First hole band in a continuum model of twisted bilayer MoTe₂ at 2°, with a 2 meV bias

Take a moiré period of 10.1 nm and a mass of 0.6 mₑ, rounded so that a wave p = (h, j), in reciprocal vectors 60° apart, costs 33|p|² = 33(h² + hj + j²) meV. Summing over g = (1, 0), (−1, 1), (0, −1), and with illustrative couplings, one valley's holes see −10 Σ cos(g·r + 90°) + 1 in layer 1 and −10 Σ cos(g·r − 90°) − 1 in layer 2. Tunnelling out of layer 2 multiplies by −13 Σ exp(iq·r), over q = (−1/3, −1/3), (2/3, −1/3), (−1/3, 2/3). Bloch vector k has p = k + G + K in layer 1 and k + G − K in layer 2, with K = (1/3, 1/3). G is any reciprocal vector. With bands E₁(k) ≤ E₂(k) ≤ …, bound the first one's width W and the gap Δ = min E₂ − max E₁, and test whether the band is topological.

Bounds not marked as approximate are rounded outwards (lower ones down, upper ones up), scaled squared distances up and margins down. Percentages and bounds on W and Δ come from the printed numbers.

The potential is at least −27 and the tunnelling at most 39 in norm, so H ≥ 33|p|² − 66. Using that on the waves beyond a cutoff, in the Schur complement, gives a lower matrix to set against Ritz's. At Γ and ±K, combine each wave with its turns by 120°, which takes (1, 0) to (−1, 1), and by 240°, weighted by 1, ωᵐ and ω²ᵐ, with ω = exp(2πi/3). H conserves this rotation index m, and the waves with |p|² ≤ 1/3 give these small matrices:

k | m | layer: diagonal entry | size of coupling | lowest level ≤ | with more waves
Γ | 0 | 1: 11 + 1 − 10 cos 90° = 12; 2: 11 − 1 − 10 cos 90° = 10 | 26 | −15.01 | [−18.20, −18.19]
Γ | 1 | 1: 11 + 1 − 10 cos 210° ≈ 20.66; 2: 11 − 1 − 10 cos 210° ≈ 18.66 | 13 | 6.63 | [−3.88, −3.87]
Γ | 2 | 1: 11 + 1 − 10 cos 330° ≈ 3.34; 2: 11 − 1 − 10 cos 330° ≈ 1.34 | 13 | −10.69 | [−11.62, −11.61]
K | 0 | 1: 11 + 1 − 10 cos 90° = 12; 2: −1 | 13√3 | −17.93 | [−21.79, −21.78]
K | 1 | 1: 11 + 1 − 10 cos 330° ≈ 3.34 | – | 3.34 | [−6.05, −6.04]
K | 2 | 1: 11 + 1 − 10 cos 210° ≈ 20.6603 | – | 20.67 | [0.81, 0.82]
−K | 0 | 1: 1; 2: 11 − 1 − 10 cos 90° = 10 | 13√3 | −17.46 | [−21.41, −21.40]
−K | 1 | 2: 11 − 1 − 10 cos 330° ≈ 1.34 | – | 1.34 | [−7.46, −7.45]
−K | 2 | 2: 11 − 1 − 10 cos 210° ≈ 18.6603 | – | 18.67 | [0.31, 0.32]

In the whole zone |k| ≤ 1/√3, and one lower matrix serves for all levels below −5 if the omitted waves lie higher:

waves | omitted waves at least | upper − lower for E₁ and E₂ at the corners
24 | 33(√(13/3) − 1/√3)² − 66 ≈ 9 | up to about 4.2
42 | 33(√(19/3) − 1/√3)² − 66 ≈ 58 | up to about 0.015
72 | 33(√(31/3) − 1/√3)² − 66 ≈ 164 | up to about 3.6×10⁻⁵

The rotations and a mirror with complex conjugation leave 1/6 of the zone, a triangle with corners Γ = (0, 0), K′ = (2/3, −1/3) and K = (1/3, 1/3) (K′ is equivalent to −K). Cut it into cells, and let μ ≤ E₁ be the lower matrix's least eigenvalue. For any point c, μ − 33|k − c|² is concave in k, so its least value at the corners bounds the whole cell. With rounded entries, four triangles give E₁ ≥ −23.24:

corners | μ there | c | 33 × squared distance to c | least difference
Γ, (1/3, −1/6), (1/6, 1/6) | −18.20, −20.36, −20.54 | (0.24, 0.01) | 1.99, 0.78, 0.61 | −21.15
(1/6, 1/6), (1/3, −1/6), K | −20.54, −20.36, −21.79 | (0.33, 0.13) | 0.73, 2.88, 1.39 | −23.24
(1/3, −1/6), (1/2, 0), K | −20.36, −21.32, −21.79 | (0.33, 0.13) | 2.88, 0.79, 1.39 | −23.24
(1/3, −1/6), K′, (1/2, 0) | −20.36, −21.41, −21.32 | (0.56, −0.17) | 1.68, 0.69, 0.74 | −22.10

From above, freeze each cell's lowest state at its centre. Its energy is convex in k, so the corners prove E₁ ≤ −17.17:

corners | frozen state's energy there
Γ, (1/6, −1/12), (1/6, 1/6) | −17.17, −18.41, −19.35
(1/6, −1/12), (1/3, −1/6), (1/6, 1/6) | −18.62, −19.62, −19.03
(1/6, 1/6), (1/3, −1/6), K | −20.26, −17.61, −20.39
(1/3, −1/6), K′, K | −19.34, −19.22, −17.51

E₂ is bounded from below like E₁, after adding to the lower matrix a large multiple of the projector on the centre's lowest state, which has rank one. Conversely, E₁ ≤ −21.78625 at K, E₁ ≥ −18.19352 at Γ and E₂ ≤ −11.61843 at Γ, so Δ ≤ 6.57509 and W ≥ 3.59273. The slack is the distance to that, as a share of it. Now bisect the worst cell repeatedly, each half keeping its parent's bound if that is better. Here the corner values and distances aren't rounded.

triangles, at most | min E₁ ≥ | max E₁ ≤ | min E₂ ≥ | W ≤ | slack | time
4 | −23.20 | −17.17 | −12.26 | 6.03 | 68% | 0.2 s
16 | −21.806 | −18.178 | −11.619 | 3.628 | 0.98% | 0.7 s
64 | −21.78626 | −18.19351 | −11.61867 | 3.59275 | 0.00056% | 2.0 s

So 3.59273 ≤ W ≤ 3.59275 and 6.57484 ≤ Δ ≤ 6.57509 meV. The band is isolated, with Δ/W ≥ 1.8, and has m = 0, 0 and 0 at Γ, K and −K. Up to sign, their sum is the Chern number modulo 3, so that is a multiple of 3, perhaps zero.

As the tunnelling varies from its 13 meV, these are the lowest state's m and the least margin by which it lies below the next:

tunnelling | Γ | K | −K
2 | 2, by 2.9 | 0, by 6.5 | 0, by 2.7
5 | 2, by 3.6 | 0, by 8.2 | 0, by 5.0
12 | 0, by 5.3 | 0, by 14 | 0, by 12
30 | 0, by 22 | 0, by 28 | 0, by 28

So bands 1 and 2 touch at Γ between 5 and 12.